Building the Kantorovich potential of three electrons on 11 sites of a square lattice

A finite lattice model has three electrons, at most one per site. The sites are A (1,0), B (0,1), C (1,1), D (2,1), E (3,1), F (0,2), G (1,2), H (2,2), J (0,3), K (1,3), L (1,4):

    A
  B C D E
  F G H
  J K
    L

The Coulomb pair energy 36/r is rounded to w = 36, 25, 18, 16, 13, 12, 11, 10, 9 at squared distances r² = 1, 2, 4, 5, 8, 9, 10, 13, 16. The mean occupations are ρ = A 0.4, B 0.5, C 0.3, D 0.1, E 0.4, F 0.4, G 0.1, H 0.2, J 0.3, K 0.1, L 0.2. A plan is a mixture of configurations (lists of occupied sites) with these means, and V is the least mean repulsion of any plan. No quantum state with these occupations has less.

The pair energies are
   B  C  D  E  F  G  H  J  K  L
A 25 36 25 16 16 18 16 11 12  9
B    36 18 12 36 25 16 18 16 11
C       36 18 25 36 25 16 18 12
D          36 16 25 36 13 16 11
E             11 16 25 10 13 10
F                36 18 36 25 16
G                   36 25 36 18
H                      16 25 16
J                         36 25
K                            36

Given any potential u on the sites, call a configuration's repulsion minus its sum of u its net energy. If c is the lowest of the 165 net energies, averaging gives V ≥ c + Σ u_i ρ_i. Start from the Fermi–Amaldi potential, 2/3 of Σ_{j≠i} w_ij ρ_j, rounded: u = A 33, B 38, C 47, D 45, E 26, F 41, G 50, H 38, J 35, K 41, L 27. The lowest is BDK, with c = 50 − 38 − 45 − 41 = −74, so V ≥ −74 + 110.2 = 36.2.

If every lowest configuration has at most k electrons in a set S, but ρ(S) > k, raising u on S by δ gains δ(ρ(S) − k), until a fuller configuration ties. Each step scans many sets for an S with a large gain. It lists the configurations that are lowest, then one that ties with them soonest and its present net energy.
1. S = ABCEFGHJKL has ρ = 2.9 but gets 2 from BDK. AGL has 3 there, at 45 − 33 − 50 − 27 = −65, so δ = 9. Now u = (42, 47, 56, 45, 35, 50, 59, 47, 44, 50, 36), c = −92, V ≥ 44.3.
2. S = ABCF has ρ = 1.6 but gets 1 from AGL, BDK, CEK. AFH has 2 there, at 50 − 42 − 50 − 47 = −89, so δ = 3. Now u = (45, 50, 59, 45, 35, 53, 59, 47, 44, 50, 36), c = −95, V ≥ 46.1.
3. S = BFJ has ρ = 1.2 but gets at most 1 from AFH, AFK, AGL, BDK, CEK, CFL. BHJ has 2 there, at 50 − 50 − 47 − 44 = −91, so δ = 4. Now u = (45, 54, 59, 45, 35, 57, 59, 47, 48, 50, 36), c = −99, V ≥ 46.9.
4. S = ABCDEGHL has ρ = 2.2 but gets at most 2 from AFH, AFK, BDK, BHJ, CFL. AGL has 3 there, at 45 − 45 − 59 − 36 = −95, so δ = 4. Now u = (49, 58, 63, 49, 39, 57, 63, 51, 48, 50, 40), c = −107, V ≥ 47.7.
5. S = ABC has ρ = 1.2 but gets 1 from AFH, AGL, BDK, BDL, BEG, BGL, BHJ, CFL. ABK has 2 there, at 53 − 49 − 58 − 50 = −104, so δ = 3. Now u = (52, 61, 66, 49, 39, 57, 63, 51, 48, 50, 40), c = −110, V ≥ 48.3.
6. S = ABEFJL has ρ = 2.2 but gets at most 2 from ABK, AFH, AGL, BDK, BDL, BEG, BGL, BHJ, CFL. ABL has 3 there, at 45 − 52 − 61 − 40 = −108, so δ = 2. Now u = (54, 63, 66, 49, 41, 59, 63, 51, 50, 50, 42), c = −114, V ≥ 48.7.
7. S = ACDE has ρ = 1.2 but gets at most 1 from ABK, ABL, AFH, AFL, AGL, BDL, BEG, BEJ, BGL, BHJ, CFL. CEJ has 2 there, at 44 − 66 − 41 − 50 = −113, so δ = 1. Now u = (55, 63, 67, 50, 42, 59, 63, 51, 50, 50, 42), c = −115, V ≥ 48.9.
8. S = ABCDEF has ρ = 2.1 but gets at most 2 from ABK, ABL, AFH, AFL, AGL, BDL, BEG, BEJ, CEJ, CFL. CEF has 3 there, at 54 − 67 − 42 − 59 = −114, so δ = 1. Now u = (56, 64, 68, 51, 43, 60, 63, 51, 50, 50, 42), c = −117, V ≥ 49.
9. S = ABCDFGJ has ρ = 2.1 but gets 2 from ABK, ABL, AFH, AFL, BDL, BEG, BEJ, CEF, CEJ, CFL. ABJ has 3 there, at 54 − 56 − 64 − 50 = −116, so δ = 1. Now u = (57, 65, 69, 52, 43, 61, 64, 51, 51, 50, 42), c = −119, V ≥ 49.1.

The lowest configurations can now be mixed into ρ, and such a plan attains the bound:
probability | configuration | repulsion | sum of u
0.2 | AFH | 16 + 16 + 18 = 50 | 169
0.1 | ABK | 25 + 12 + 16 = 53 | 172
0.1 | ABL | 25 + 9 + 11 = 45 | 164
0.1 | BDJ | 18 + 18 + 13 = 49 | 168
0.1 | BEG | 12 + 25 + 16 = 53 | 172
0.1 | BEJ | 12 + 18 + 10 = 40 | 159
0.1 | CEF | 18 + 25 + 11 = 54 | 173
0.1 | CEJ | 18 + 16 + 10 = 44 | 163
0.1 | CFL | 25 + 12 + 16 = 53 | 172
Hence V = 0.2·50 + 0.1·53 + 0.1·45 + 0.1·49 + 0.1·53 + 0.1·40 + 0.1·54 + 0.1·44 + 0.1·53 = 49.1, which is 33.54 below the mean field, Σ_{i<j} w_ij ρ_i ρ_j = 82.64. Relative to that 33.54, the gap was 38% initially, 8.9% after step 2, 2.4% after step 5, 0.60% after step 7 and 0.30% after step 8.

Since c doesn't depend on ρ, the same u is a tangent bound for every other density:
charge moved | tangent bound | exact | an optimal plan
0.1 from K to C | 49.1 + 0.1·19 = 51 | 51.2 | 0.2 AFH + 0.2 CEF + 0.1 ABJ + 0.1 ABL + 0.1 BCL + 0.1 BDJ + 0.1 BEG + 0.1 CEJ
0.2 from A to D | 49.1 − 0.2·5 = 48.1 | 48.3 | 0.2 AFH + 0.1 BDJ + 0.1 BDK + 0.1 BDL + 0.1 BEG + 0.1 BEJ + 0.1 CEF + 0.1 CEJ + 0.1 CFL
0.2 from C to G | 49.1 − 0.2·5 = 48.1 | 48.4 | 0.2 AFH + 0.2 BEG + 0.2 BEJ + 0.1 AFL + 0.1 AGJ + 0.1 BDK + 0.1 CFL
0.4 from E to J | 49.1 + 0.4·8 = 52.3 | 54.7 | 0.2 ABJ + 0.2 BHJ + 0.2 CFL + 0.1 AFK + 0.1 AGJ + 0.1 BDJ + 0.1 CFJ